Onsager's bound for 70 line charges in an anisotropic harmonic trap

70 classical line charges (or point vortices) move in a plane: 40 of kind A (charge q = 1) and 30 of kind B (charge q = 6). A pair at distance r has the energy −qq′ ln r, and the trap gives each particle q(x² + 2y²)/2. Enclose the lowest energy E₀.

Bounds are rounded outwards (lower ones down, upper ones up). Gaps come from the printed bounds.

Onsager's idea is to smear each charge over a disc of radius a. By Newton's theorem that can only lower the repulsions, and it adds the self-energy q²(1/8 − ½ ln a). The result is a charged fluid, whose energy is convex in its density, so it can't lie below the fluid's equilibrium.

The fluid. A uniform ellipse with charge Q = 220 and semi-axes X, Y has the inner field 2Q(x/X, y/Y)/(X + Y). To cancel the trap it needs X(X + Y) = 440 and Y(X + Y) = 220. So (X + Y)² = 660, X = 17.127 and Y = 8.5635. Its energy is Q²[3/8 − ½ ln((X + Y)/2)] = 48400[3/8 − ¼ ln(165)] = −43631.940.

Smearing also raises a particle's trap energy by (3/8)qa². The two costs are least at a² = (2/3)q, when the disc has the fluid's density, and then total q²(3/8 − ½ ln a). The table uses the unrounded a.
kind | a | cost each | cost in all
A | 0.8165 | 0.47637 | 19.055
B | 2 | 1.02335 | 30.701
Subtracting 49.756 gives E₀ ≥ −43681.70.

The best of 300 numerical descents gives −43681.70 ≤ E₀ ≤ −43679.80. Smearing adds 186.7 to each of its second moments Σqx², which the table compares with the fluid's.
axis | fluid's edge | farthest particle | fluid's moment | crystal's | smeared crystal's
x | 17.13 | 16.56 | 16133 | 15945 | 16132
y | 8.56 | 8.07 | 4033 | 3848 | 4035

Overlapping discs account for 12.0% of the gap (uncertified, from unrounded values): 20 AA pairs within 1.63, the closest at 1.34 (0.7%); 70 AB pairs within 2.82, the closest at 2.42 (5.7%) and 50 BB pairs within 4.00, the closest at 3.61 (5.6%). The rest is the smeared crystal's energy above the fluid's. Relative to Σq² = 1120, the gap is 0.17%. Other shapes, each at its best size, do no better:
smearing | lower bound | gap
hollow rings | −43735.8 | 5.0%
Gaussian clouds | −43703.4 | 2.1%
discs of one radius, 1.842 | −43709.8 | 2.7%